Contact forces on a line: energy bounds for AAABBB with masses 1 : 6

Particles on a continuous line, at zero total momentum, have H = Σpᵢ²/2mᵢ − Σgᵢⱼ δ(xᵢ − xⱼ), with ħ = 1, masses m_A = 1 and m_B = 6, and couplings g_AA = −1, g_AB = 3 and g_BB = −1. Like particles are bosons. Bound the bottom E of the spectrum of AAABBB, and test its stability.

Bounds given as decimals are rounded outwards (lower ones down, upper ones up), and decimal values of ε down. Percentages come from the printed numbers.

Pairs. If the kinetic energy is shared out as Σaᵢⱼpᵢⱼ², with pᵢⱼ conjugate to xᵢ − xⱼ, each attractive pair contributes at least −g²/4a. With μ the reduced mass, the naive a = 1/(10μ) drops the pairs' overall motion, and Hall and Post's a = (mᵢ + mⱼ)/(2μΣm) does not. Their optimized version also mixes spectators' momenta into each pᵢⱼ (particles are numbered alphabetically). Percentages are gaps to the best upper bound, relative to its size.
The attractive pairs AB get a = 7/60 and E ≥ 9 × (−135/7) = −1215/7 (347%), or a = 7/36 and E ≥ 9 × (−81/7) = −729/7 (168%). With p₁₄ = (p₁ − p₄)/2 − (61/226)(p₂ + p₃) − (21/113)(p₅ + p₆), the shares can be a = 0.28099, rounded down, and E ≥ −72.07 (86%).

Orderings. Cut space into the orderings of the particles, and split each contact's g into shares y and y′ for the two orderings that meet there. In one ordering, give the particles numbers u that step up by y from left to right. Completing the squares |∂ᵢΨ + 2mᵢuᵢΨ|², with Σmu shifted to 0, absorbs those shares and leaves the energy ε = −2[Σmu² − (Σmu)²/Σm], so E ≥ min ε. One choice is y = g/2. Another is Barta's, 2mᵢuᵢ = −∂ᵢ ln ψ for ψ = exp(−Σκᵢⱼ|xᵢ − xⱼ|) with κ = μg, and then ε is ψ's local energy. Mirror images are counted together.
Here κ = −1/2 (AA), 18/7 (AB) and −3 (BB).
ordering | ε for y = g/2 | 2mu from ψ | its ε
AAABBB | −58/7 | −47/7, −54/7, −61/7, 96/7, 54/7, 12/7 | −778/7
AABABB | −2026/21 | −47/7, −54/7, 60/7, −25/7, 54/7, 12/7 | −70
AABBAB | −76 | −47/7, −54/7, 60/7, 18/7, 11/7, 12/7 | −2962/49
AABBBA | −220/21 | −47/7, −54/7, 60/7, 18/7, −24/7, 47/7 | −4042/49
ABAABB | −178/3 | −47/7, 24/7, −18/7, −25/7, 54/7, 12/7 | −1882/49
ABABAB | −1845/7 | −47/7, 24/7, −18/7, 18/7, 11/7, 12/7 | −202/7
ABABBA | −1966/21 | −47/7, 24/7, −18/7, 18/7, −24/7, 47/7 | −2494/49
ABBAAB | −352/7 | −47/7, 24/7, −18/7, 18/7, 11/7, 12/7 | −202/7
BAAABB | −190/7 | −12/7, −11/7, −18/7, −25/7, 54/7, 12/7 | −802/49
BAABAB | −4066/21 | −12/7, −11/7, −18/7, 18/7, 11/7, 12/7 | −334/49
Halving is limited by ABABAB, where u = (0, 3/2, 3, 9/2, 6, 15/2) and E ≥ −2[1035/2 − 90²/21] = −1845/7 (579%). Barta's choice is limited by AAABBB, and gives E ≥ −778/7 (186%).

Best shares. Maximizing min ε, with y + y′ ≥ g at each contact, is a convex problem, whose solution is rounded here. The last column compares its multipliers with the orderings' probabilities in the best one-term trial state, each rounded so that they add up to 1.
ordering | y | ε | probability
AAABBB | −0.5, −0.5, 3.72, −0.5, −0.34 | −44.85 | 0.088 / 0.041
AABABB | −0.5, 2.83, −0.72, 1.81, −0.5 | −44.67 | 0.092 / 0.064
AABBAB | −0.5, 3.23, −0.5, 1.19, 0.05 | −44.90 | 0.111 / 0.100
AABBBA | −0.5, 3.36, −0.5, −0.5, 2.95 | −44.78 | 0.237 / 0.149
ABAABB | 2.07, 0.17, −0.5, 2.19, −0.5 | −44.74 | 0.066 / 0.080
ABABAB | 2.35, −0.23, 1.11, 0.81, 0.16 | −44.38 | 0.082 / 0.123
ABABBA | 2.45, −0.36, 1.5, −0.5, 2.84 | −44.73 | 0.188 / 0.184
ABBAAB | 2.65, −0.5, 1.89, −0.5, 0.55 | −44.74 | 0.079 / 0.123
BAAABB | 0.93, −0.5, −0.5, 2.47, −0.5 | −44.66 | 0.025 / 0.053
BAABAB | 0.65, −0.5, 1.5, 0.53, 0.35 | −44.89 | 0.032 / 0.083
So E ≥ −44.90, and with six decimals in y, E ≥ −44.74 (15%, 0.1 s).

Upper bounds. The state exp(−Σ c × gap between neighbours) is continuous if each rate c depends only on the two groups that the gap separates, and an ordering then has weight Π1/c, as does its mirror image.
Barta's ψ has c = 47/7 (A|AABBB), 12/7 (B|AAABB), 101/7 (AA|ABBB), 23/7 (AB|AABB), 66/7 (BB|AAAB), 162/7 (AAA|BBB) and 41/7 (AAB|ABB), and the weighted mean of its ε gives E ≤ −19.28. Rates (5.7, 8.5, 12, 9.7, 15, 19, 12) give −37.95, and a sum of six such terms gives −38.82 (2.6 s).

Result. The same method bounds the fragments, whose energies are the break-up thresholds. For the whole cluster, −44.74 ≤ E ≤ −38.82. The thresholds obey E(AABBB) ≥ −30.40, E(AAABB) ≥ −24.94, E(AABB) + E(AB) ≥ −21.64 and E(ABB) + E(AAB) ≥ −16.26, and the rest are no lower than the last, so AAABBB is stable by at least 8.4.